An angle-dependent inverse-square term in three dimensions

(a) In polar coordinates in three dimensions, let K = −∇² + r² + V(θ)/r² with V = cos θ − (1/2) cos²θ (ħ²/2m = 1). Decide whether K is bounded below, and if so enclose its lowest energy E₀.
(b) As in (a), with V = 2 cos θ − (1/2) cos²θ.
(c) As in (a), with V = 4 cos θ − (1/2) cos²θ.

Bounds are rounded outwards (lower ones down, upper ones up). Gaps and percentages come from the rounded numbers as printed.

(a) Let Λ be the lowest level of the angular operator H = L² + V. The radial problem has Λ/r², so by Hardy's inequality K is bounded below if Λ > −1/4, and not if Λ < −1/4. The ground state of H has no node, so work among functions of θ alone. The angular Laplacian is Δψ = ψ″ + ψ′ cot θ, with weight sin θ. With c = cos θ ∈ [−1, 1], V = c − c²/2.

For real W(θ), integrating ‖ψ′ + Wψ‖² by parts gives H = A†A + U, with A = d/dθ + W and U = V + div W − W², where div W = W′ + W cot θ. As A†A ≥ 0, Λ ≥ inf U, and a number lies under U if the difference can be written with no negative term. With W = a sin θ, U = (a² − 1/2)c² + (2a + 1)c − a², and inf U is largest near a = −0.500. For W = −(1/2) sin θ,
  div W = −c and W² = 1/4 − c²/4
  U = −c²/4 − 1/4
  U + 1/2 = 1/4 − c²/4 = (1/4)(1 − c²) ≥ 0
so Λ ≥ −1/2 = −0.5.

Take ψ = 1 − c/2, so that ψ′ = (1/2) sin θ. Averaging over the normalized measure, ⟨cⁿ⁺²⟩/⟨cⁿ⟩ = (n + 1)/(n + 3) and odd moments vanish, so ⟨c²⟩ = 1/3 and ⟨c⁴⟩ = 1/5. Then
  norm = ⟨c²/4 − c + 1⟩ = 1/12 + 1 = 13/12
  kinetic = ⟨−c²/4 + 1/4⟩ = −1/12 + 1/4 = 1/6
  potential = ⟨−c⁴/8 + 3c³/4 − 3c²/2 + c⟩ = −1/40 − 1/2 = −21/40
and Λ ≤ (1/6 − 21/40)/(13/12) = −43/130 < −0.3307.

So −0.5000 ≤ Λ ≤ −0.3307, a gap of 179% of Λ's distance from the Hardy limit (0.0947). Numerically (uncertified) Λ ≈ −0.34465. On the same scale the lower bound misses it by 164%, and the upper by 15%. As Λ < −1/4, K is unbounded below: shrinking a state sends its energy to −∞.

(b) With c = cos θ ∈ [−1, 1], V = 2c − c²/2.

With W = (bc + a) sin θ, U = b²c⁴ + 2abc³ + (a² − b² + 3b − 1/2)c² + (−2ab + 2a + 2)c − a² − b, and inf U is largest near a = −0.917 and b = −0.0603. For W = (−8c/125 − 23/25) sin θ,
  div W = −24c²/125 − 46c/25 + 8/125 and W² = −64c⁴/15625 − 368c³/3125 − 13161c²/15625 + 368c/3125 + 529/625
  U = 64c⁴/15625 + 368c³/3125 + 4697c²/31250 + 132c/3125 − 489/625
  U + 197/250 = (c + 1)[(52441/875000)(c + 70/229)² + c²(64c/15625 + 9403/175000)] ≥ 0
so Λ ≥ −197/250 = −0.788.

Take ψ = 1 − c + 2c²/5, so that ψ′ = (1 − 4c/5) sin θ. Averaging over the normalized measure, ⟨cⁿ⁺²⟩/⟨cⁿ⟩ = (n + 1)/(n + 3) and odd moments vanish, so ⟨c²⟩ = 1/3, ⟨c⁴⟩ = 1/5 and ⟨c⁶⟩ = 1/7. Then
  norm = ⟨4c⁴/25 − 4c³/5 + 9c²/5 − 2c + 1⟩ = 4/125 + 3/5 + 1 = 204/125
  kinetic = ⟨−16c⁴/25 + 8c³/5 − 9c²/25 − 8c/5 + 1⟩ = −16/125 − 3/25 + 1 = 94/125
  potential = ⟨−2c⁶/25 + 18c⁵/25 − 5c⁴/2 + 23c³/5 − 9c²/2 + 2c⟩ = −2/175 − 1/2 − 3/2 = −352/175
and Λ ≤ (94/125 − 352/175)/(204/125) = −551/714 < −0.7717.

So −0.7880 ≤ Λ ≤ −0.7717, a gap of 3.1% of Λ's distance from the Hardy limit (0.524). Numerically (uncertified) Λ ≈ −0.77364. On the same scale the lower bound misses it by 2.7%, and the upper by 0.37%. As Λ < −1/4, K is unbounded below: shrinking a state sends its energy to −∞.

(c) With c = cos θ ∈ [−1, 1], V = 4c − c²/2.

With W = (bc + a) sin θ, U = b²c⁴ + 2abc³ + (a² − b² + 3b − 1/2)c² + (−2ab + 2a + 4)c − a² − b, and inf U is largest near a = −1.45 and b = −0.199. For W = (−c/5 − 29/20) sin θ,
  div W = −3c²/5 − 29c/10 + 1/5 and W² = −c⁴/25 − 29c³/50 − 33c²/16 + 29c/50 + 841/400
  U = c⁴/25 + 29c³/50 + 77c²/80 + 13c/25 − 761/400
  U + 2 = (c + 1)[(2197/4800)(c + 6/13)² + c²(c/25 + 79/960)] ≥ 0
so Λ ≥ −2.

Take ψ = 1 − 5c/3 + c², so that ψ′ = (5/3 − 2c) sin θ. Averaging over the normalized measure, ⟨cⁿ⁺²⟩/⟨cⁿ⟩ = (n + 1)/(n + 3) and odd moments vanish, so ⟨c²⟩ = 1/3, ⟨c⁴⟩ = 1/5 and ⟨c⁶⟩ = 1/7. Then
  norm = ⟨c⁴ − 10c³/3 + 43c²/9 − 10c/3 + 1⟩ = 1/5 + 43/27 + 1 = 377/135
  kinetic = ⟨−4c⁴ + 20c³/3 + 11c²/9 − 20c/3 + 25/9⟩ = −4/5 + 11/27 + 25/9 = 322/135
  potential = ⟨−c⁶/2 + 17c⁵/3 − 283c⁴/18 + 187c³/9 − 83c²/6 + 4c⟩ = −1/14 − 283/90 − 83/18 = −4931/630
and Λ ≤ (322/135 − 4931/630)/(377/135) = −10285/5278 < −1.948.

So −2.000 ≤ Λ ≤ −1.948, a gap of 3.0% of Λ's distance from the Hardy limit (1.72). Numerically (uncertified) Λ ≈ −1.9665. On the same scale the lower bound misses it by 1.9%, and the upper by 1.1%. As Λ < −1/4, K is unbounded below: shrinking a state sends its energy to −∞.